Binary alloy on the simple cubic lattice, with V₁, V₂, V₃ and W

The infinite simple cubic lattice consists of the integer points (x, y, z), with metric R² = x² + y² + z². Each site has an occupation n = 0 or 1, and H = Σ V nᵢnⱼ + Σ W nᵢnⱼnₖ, counting each pair once, with couplings labelled by symmetry class. A solute atom has n = 1, and a host atom n = 0. W acts on every image of the right triangle (0,0,0), (1,0,0), (0,1,0) (12 per site).

class | R² | example | pairs per site
1 | 1 | (0,0,0) to (1,0,0) | 3
2 | 2 | (0,0,0) to (1,1,0) | 6
3 | 3 | (0,0,0) to (1,1,1) | 4

Bound the least energy per site E₀ at each concentration θ from 0 to 1, for (V₁, V₂, V₃, W) = (12, 9, 8, −2) and (12, 3, 2, −2).

With spatial averages θ = ⟨n⟩, P = ⟨nᵢnⱼ⟩ and T = ⟨nᵢnⱼnₖ⟩, the energy per site is E = 3V₁P₁ + 6V₂P₂ + 4V₃P₃ + 12WT. An inequality that holds in every state of a small cluster can be averaged over all the cluster's symmetry images. That makes it a linear constraint on these moments in any configuration, periodic or not. Below, a, b, c, … are the values on a cluster's sites, in order, and brackets give the classes of their pairs. Coexisting domains of two structures attain the chord between their points (θ, E). Kanamori's method proves a chord to be E₀ by writing E minus the chord as a sum of nonnegative terms.

For (12, 9, 8, −2), E = 36P₁ + 54P₂ + 32P₃ − 24T. A search of periodic cells suggests these structures, with moments (θ, P₁, P₂, P₃, T):
I: the pure host; (0, 0, 0, 0, 0); E = 0
II: solute atoms only at (0,0,0), with periods (2,0,0), (0,2,0), (0,0,2) (8-site cell, space group Pm-3m); (1/8, 0, 0, 0, 0); E = 0
III: solute atoms only at (0,0,0), with periods (1,0,0), (0,2,0), (0,0,2) (4-site cell, space group P4/mmm); (1/4, 1/12, 0, 0, 0); E = 3
IV: solute atoms only at (0,0,0), (1,0,0), (0,1,0), with periods (2,0,0), (0,2,0), (0,0,2) (8-site cell, space group P4/mmm); (3/8, 1/6, 1/12, 0, 1/24); E = 19/2
V: solute atoms only where z ≡ 0 mod 2 (2-site cell, space group P4/mmm); (1/2, 1/3, 1/6, 0, 1/6); E = 17
VI: host atoms only at (0,0,0), (1,0,0), (0,1,0), with periods (2,0,0), (0,2,0), (0,0,2) (8-site cell, space group P4/mmm); (5/8, 5/12, 1/3, 1/4, 1/4); E = 35
VII: host atoms only at (0,0,0), with periods (1,0,0), (0,2,0), (0,0,2) (4-site cell, space group P4/mmm); (3/4, 7/12, 1/2, 1/2, 5/12); E = 54
VIII: the pure solute; (1, 1, 1, 1, 1); E = 98

On the right triangle a (0,0,0), b (1,0,0), c (0,1,0) [bc in class 2; abc in T], L₁ = ⟨bc(1−a)⟩ = P₂ − T ≥ 0.
Chord I–II is exact, as E = 24L₁ + 36P₁ + 30P₂ + 32P₃ ≥ 0.
On the cube a (0,0,0), b (1,0,0), c (0,1,0), d (1,1,0), e (0,0,1), f (1,0,1), g (0,1,1), k (1,1,1), add these lines, whose means follow the arrows:
  −4(a + b + c + d + e + f + g + k) → −32θ
  4(ab + ac + ae + bd + bf + cd + cg + dk + ef + eg + fk + gk) → 48P₁
  4(ad + af + ag + bc + be + bk + ce + ck + df + dg + ek + fg) → 48P₂
  4(ak + bg + cf + de) → 16P₃
  −3(abc + abd + abe + abf + acd + ace + acg + aef + aeg + bcd + bdf + bdk + bef + bfk + cdg + cdk + ceg + cgk + dfk + dgk + efg + efk + egk + fgk) → −72T
Over 2⁸ states the least sum is −4, so L₂ = 1 − 8θ + 12P₁ + 12P₂ + 4P₃ − 18T ≥ 0.
Chord II–III is exact, as E − (24θ − 3) = 3L₂ + 18P₂ + 20P₃ + 30T ≥ 0.
On a (0,0,0), b (1,0,0), c (0,1,0), d (1,1,0), e (0,0,1), add:
  a → θ
  −(ab + ac + ae) → −3P₁
  −ad → −P₂
  de → P₃
  abc + abd + abe + acd + ace → 5T
Over 2⁵ states the least sum is 0, so L₃ = θ − 3P₁ − P₂ + P₃ + 5T ≥ 0.
On a (0,0,0), b (1,0,0), c (0,1,0), d (0,0,1), e (1,1,1), add:
  −(a + b + c + d + e) → −5θ
  ab + ac + ad → 3P₁
  bc + bd + be + cd + ce + de → 6P₂
  ae → P₃
  −(abc + abd + acd) → −3T
Over 2⁵ states the least sum is −1, so L₄ = 1 − 5θ + 3P₁ + 6P₂ + P₃ − 3T ≥ 0.
On the octahedron a (0,0,0), b (0,1,0), c (1,1,0), d (0,0,1), e (1,0,1), f (1,1,1), add:
  −(a + b + c + d + e + f) → −6θ
  ab + ad + bc + cf + de + ef → 6P₁
  ac + ae + bd + bf + ce + df → 6P₂
  af + be + cd → 3P₃
  −(abc + abd + ade + bcf + cef + def) → −6T
Over 2⁶ states the least sum is −1, so L₅ = 1 − 6θ + 6P₁ + 6P₂ + 3P₃ − 6T ≥ 0.
Chord III–IV is exact, as E − (52θ − 10) = 6L₃ + 2L₄ + 8L₅ ≥ 0.
On the rectangle a (0,0,0), b (1,1,0), c (0,0,1), d (1,1,1) [ac, bd in class 1; ab, cd in 2; ad, bc in 3], the integer N = a+b+c+d has ⟨N⟩ = 4θ and ⟨N²⟩ = 4θ + 4P₁ + 4P₂ + 4P₃, so (N−1)(N−2) ≥ 0 gives L₆ = 1 − 4θ + 2P₁ + 2P₂ + 2P₃ ≥ 0.
Chord IV–V is exact, as E − (60θ − 13) = 6L₄ + L₅ + 6L₆ + 11P₃ ≥ 0.
On (0,0,0), (1,1,1) [in class 3], L₇ = ⟨(1−a)(1−b)⟩ = 1 − 2θ + P₃ ≥ 0.
On the sites of L₆, N = a+b+c+d has ⟨N⟩ = 4θ and ⟨N²⟩ = 4θ + 4P₁ + 4P₂ + 4P₃, so (N−2)(N−3) ≥ 0 gives L₈ = 3 − 8θ + 2P₁ + 2P₂ + 2P₃ ≥ 0.
On the tetrahedron a (0,0,0), b (1,0,0), c (0,1,0), d (0,0,1) [ab, ac, ad in 1; bc, bd, cd in 2; abc, abd, acd in T], L₉ = ⟨bcd(1−a) + (1−a)(1−b)(1−c)(1−d)⟩ = 1 − 4θ + 3P₁ + 3P₂ − 3T ≥ 0.
On the sites of L₄, add:
  −(b + c + d) − 3e → −6θ
  −(ab + ac + ad) → −3P₁
  be + ce + de → 3P₂
  ae → P₃
  abc + abd + acd → 3T
Over 2⁵ states the least sum is −3, so L₁₀ = 3 − 6θ − 3P₁ + 3P₂ + P₃ + 3T ≥ 0.
Chord V–VI is exact, as E − (144θ − 55) = 17L₇ + 6L₈ + 11L₉ + 3L₁₀ ≥ 0.
On the sites of L₃, add:
  −2(a + b + c + d + e) → −10θ
  2(ab + ac) + ae + bd + cd → 7P₁
  ad + bc + be + ce → 4P₂
  de → P₃
  −(abc + abd + abe + acd + ace) → −5T
Over 2⁵ states the least sum is −3, so L₁₁ = 3 − 10θ + 7P₁ + 4P₂ + P₃ − 5T ≥ 0.
Chord VI–VII is exact, as E − (152θ − 60) = 20L₇ + 4L₉ + 6L₁₀ + 6L₁₁ ≥ 0.
On (0,0,0), (1,1,0) [in class 2], L₁₂ = ⟨(1−a)(1−b)⟩ = 1 − 2θ + P₂ ≥ 0.
On (0,0,0), (1,0,0), (0,1,0) [ab, ac in 1; bc in 2; abc in T], L₁₃ = ⟨(1−a)(1−b)(1−c)⟩ = 1 − 3θ + 2P₁ + P₂ − T ≥ 0.
Chord VII–VIII is exact, as E − (176θ − 78) = 32L₇ + 4L₉ + 30L₁₂ + 12L₁₃ ≥ 0.

The formation energies E − 98θ are −49/4 (II), −43/2 (III), −109/4 (IV), −32 (V), −105/4 (VI) and −39/2 (VII). A linear program at fixed θ also bounds E₀, starting from the range that the one-site moment leaves each term alone (Fréchet's inequalities). The table gives its bound at the θ of II, III, IV, V, VI and VII as larger clusters are admitted, and the worst gap there, relative to the 21/2 by which V beats a random arrangement with the same θ, which has E = 55/2.

θ | 1/8 | 1/4 | 3/8 | 1/2 | 5/8 | 3/4 | gap
each term alone (Fréchet) | −3 | −6 | −9 | −12 | 31/2 | 43 | 276%
plus L on ≤ 3 sites | 0 | 0 | 9/4 | 9 | 125/4 | 107/2 | 76%
plus L on ≤ 4 sites | 0 | 0 | 17/2 | 17 | 67/2 | 54 | 29%
plus L on ≤ 5 sites | 0 | 9/4 | 37/4 | 17 | 35 | 54 | 7.1%
plus L on ≤ 6 sites | 0 | 3 | 19/2 | 17 | 35 | 54 | 0
plus L on ≤ 8 sites | 0 | 3 | 19/2 | 17 | 35 | 54 | 0

For (12, 3, 2, −2), E = 36P₁ + 18P₂ + 8P₃ − 24T. The candidates are:
I: θ = 0, E = 0
II: θ = 1/8, E = 0
IX: solute atoms only where 2x + 2y + z ≡ 0 mod 4 (4-site cell, space group I4/mmm); (1/4, 0, 1/12, 0, 0); E = 3/2
X: solute atoms only at (0,0,0), (1,1,0), (1,0,1), with periods (2,0,0), (0,2,0), (0,0,2) (8-site cell, space group Pm-3m); (3/8, 0, 1/4, 0, 0); E = 9/2
XI: solute atoms only where x + y + z ≡ 0 mod 2 (2-site cell, rock-salt order); (1/2, 0, 1/2, 0, 0); E = 9
VIII: θ = 1, E = 38

On (0,0,0), (1,0,0), (0,1,0) [ab, ac in class 1; abc in T], ⟨ab(1−c) + ac(1−b)⟩ = 2P₁ − 2T, so L₁₄ = P₁ − T ≥ 0.
Chord I–II is exact, as E = 18L₁ + 6L₁₄ + 30P₁ + 8P₃ ≥ 0.
Chord II–IX is exact, as E − (12θ − 3/2) = (3/2)L₂ + 18P₁ + 2P₃ + 3T ≥ 0.
On the sites of L₂, add:
  −8(a + b + c + d + e + f + g + k) → −64θ
  5(ab + ac + ae + bd + bf + cd + cg + dk + ef + eg + fk + gk) → 60P₁
  4(ad + af + ag + bc + be + bk + ce + ck + df + dg + ek + fg) → 48P₂
  4(ak + bg + cf + de) → 16P₃
  −2(abc + abd + abe + abf + acd + ace + acg + aef + aeg + bcd + bdf + bdk + bef + bfk + cdg + cdk + ceg + cgk + dfk + dgk + efg + efk + egk + fgk) → −48T
Over 2⁸ states the least sum is −12, so L₁₅ = 3 − 16θ + 15P₁ + 12P₂ + 4P₃ − 12T ≥ 0.
Chord IX–X is exact, as E − (24θ − 9/2) = 6L₁₄ + (3/2)L₁₅ + (15/2)P₁ + 2P₃ ≥ 0.
On the square a (0,0,0), b (1,0,0), c (0,1,0), d (1,1,0), add:
  −4(a + b + c + d) → −16θ
  4(ab + ac + bd + cd) → 16P₁
  4(ad + bc) → 8P₂
  −3(abc + abd + acd + bcd) → −12T
Over 2⁴ states the least sum is −4, so L₁₆ = 1 − 4θ + 4P₁ + 2P₂ − 3T ≥ 0.
Chord X–XI is exact, as E − (36θ − 9) = 3L₆ + 6L₁₄ + 6L₁₆ + 2P₃ ≥ 0.
Chord XI–VIII is exact, as E − (58θ − 20) = 8L₇ + 6L₁₃ + 6L₁₆ ≥ 0.
The formation energies E − 38θ are −19/4 (II), −8 (IX), −39/4 (X) and −10 (XI).

The searches whose results were kept took 3 s.